Bose–Hubbard model on the triangular tube at filling 2

Each site of the infinite triangular tube (three legs, joined by a triangle of rungs at every step) holds any number of bosons, n = b†b. A site has 2 leg bonds and 2 rung bonds.
H = −Σ_leg K_ij − Σ_rung K_ij + Σ u_i, with K_ij = b_i†b_j + h.c. and u = 20n(n − 1).
Bound e, the lowest energy per site at mean density ⟨n⟩ = 2.

Bounds and percentage ranges are rounded outwards (lower ends down, upper ends up). Gaps and other percentages come from the printed numbers.

Anderson's bound writes H as a sum of overlapping cluster Hamiltonians h, each at least its lowest level. A chemical potential handles the density: replacing u by v = u − 45n shifts e by −90. Each h conserves N = Σ n, so small N can be diagonalized (levels at or near the minimum are rounded down, to certified floors). For the tail of large N, h is bounded by a sum of one-site floors, since ±K_ij ≤ n_i + n_j.
A leg bond has h = −K₁₂ + ¼(v₁ + v₂). On |2, 2⟩, |3, 1⟩, |4, 0⟩ (symmetrized) it is [−25, −2√3, 0; −2√3, −15, −2; 0, −2, 15]. For N = 0…4 the lowest levels are 0, −12.25, −22.885, −25.886, −26.0915. For whole n the floor is 5n² − 17.25n ≥ 8n − 30.75 on each end, so h ≥ 8N − 61.5, which is at least −21.5 from N = 5 on.
A rung bond has the same h as a leg bond.
So e ≥ 90 − 26.0915 − 26.0915 ≥ 37.817.

For the star of bonds around a site, let h be 0.76u − 43.7n at the centre, plus the mean of 0.12u − 5.6n − K over its 2 leg neighbours, plus the mean of 0.12u − 5.6n − K over its 2 rung neighbours. For N = 0…14 the lowest levels are 0, −43.724, −57.188, −60.296, −63.261, −66.075, −68.711, −69.62, −70.259, −70.634, −70.6993, −69.39, −67.7, −65.657, −63.203. For whole n the floor is 15.2n² − 60.9n ≥ 3n − 67 on the centre, 1.2n² − 4.5n ≥ 3n − 11.7 on each of 2 tips and 1.2n² − 4.5n ≥ 3n − 11.7 on each of 2 tips, so h ≥ 3N − 113.8, which is at least −68.8 from N = 15 on. The stars add up to H with u replaced by u − 54.9n, so e ≥ 109.8 − 70.6993 ≥ 39.100.

Trial states bound e from above. The best Gutzwiller product of one-site states that was found has n = 2. On-site energy 40 and hopping 0 give e ≤ 40.000. Products of clusters of 2 sites, holding 1/2 of the leg bonds, give 39.852. A pair gas starts from n = 2 everywhere, with energy 40. Exciting a bond to (|3, 1⟩ + |1, 3⟩)/√2 costs Δ = 40, with matrix element τ = 2√3 on leg and rung bonds. Let ψ be the square root of a distribution that excites disjoint bonds with weight y² each, y = 0.083. As ψ ≥ 0 and no off-diagonal element of H is positive, other hops can be dropped, and a bond that is excited with probability w adds at most w(Δ − 2τ/y). The monomer–dimer recursion gives w ≥ 0.006574. With 1 and 1 bonds per site that adds at most −0.571, so e ≤ 39.429. Matrix-product states of bond dimension 2, 4, 8 and 12 give 39.716, 39.436, 39.339 and 39.329.

In the table, a cluster's bonds first have equal weights within a class, each with its share of its ends. Then each u, n and bond gets its own weight. The chemical potential is optimized for every entry. Sectors up to the listed N (lower for a row's smaller clusters) are certified one by one, on symmetric states, which hold the lowest level by Perron–Frobenius. A star's rim is the bonds among its tips. Gaps from the reweighted bounds to 39.329 are relative to T = 1.46, the size of the hopping energy in the matrix-product state.
clusters | sites | N ≤ | states in the largest sector | e ≥ (equal) | e ≥ (reweighted) | gap | seconds
bonds | 2, 2 | 24 | 13 | 37.817 | 37.817 | 104% | 0.1
triangles + leg bonds | 3, 2 | 9 | 12 | 38.191 | 38.194 | 78% | 0.07
4-rings | 4 | 12 | 119 | 38.735 | 38.735 | 41% | 0.07
stars | 5 | 14 | 960 | 38.958 | 39.101 | 16% | 0.5
stars with their rims | 5 | 14 | 960 | 38.908 | 39.101 | 16% | 0.6
sections 2 sites long | 6 | 17 | 2277 | 39.003 | 39.003 | 22% | 0.4

Once averaged over the lattice's symmetries, a state has the same ⟨n⟩, ⟨u⟩ and ⟨K⟩ throughout each class, and reweighting exploits that. The optimum of the equally weighted stars has these uncertified averages:
part | averages | its best share of the class's u or K
α: 1 site of degree 4 | ⟨n⟩ = 2.00, ⟨u⟩ = 41.67 | 0.76
β: 2 sites of degree 1 | ⟨n⟩ = 2.00, ⟨u⟩ = 40.71 | 0.12
γ: 2 sites of degree 1 | ⟨n⟩ = 2.00, ⟨u⟩ = 40.71 | 0.12
2 leg bonds α–β | ⟨K⟩ = 1.12 | 1.00
2 rung bonds α–γ | ⟨K⟩ = 1.12 | 1.00
After reweighting, ⟨u⟩ = 41.24 on sites, ⟨K⟩ = 1.07 on leg bonds and ⟨K⟩ = 1.07 on rung bonds. Leaving the weights of n or of u unoptimized gives 38.994 or 38.958. With all weights free, also making equivalent sites agree on every P(n) up to n = 5 adds nothing visible. At the reweighted optimum (39.101) the 5-site cluster has N = 10, and P(n) ≈ <0.001, 0.031, 0.938, 0.031, <0.001, … on a site of degree 4, against <0.001, 0.020, 0.961, 0.019, <0.001, … in the matrix-product state. Thus 39.101 ≤ e ≤ 39.329, and the Gutzwiller bound is too high by 45% to 62% of T.

With the hopping scaled by s, using reweighted stars:
s | e ≥ | Gutzwiller e ≤ | its largest |⟨b⟩|
1/4 | 39.958 | 40.000 | 0
1/2 | 39.816 | 40.000 | 0
3/4 | 39.542 | 40.000 | 0
5/4 | 38.467 | 39.738 | 0.71
3/2 | 37.639 | 39.078 | 0.89
2 | 35.489 | 37.118 | 1.06
As e is concave in s, the true hopping energy at s = 1 is at least (37.639 − 39.329)/0.5 = −3.38 and at most (39.329 − 39.816)/0.5 = −0.974.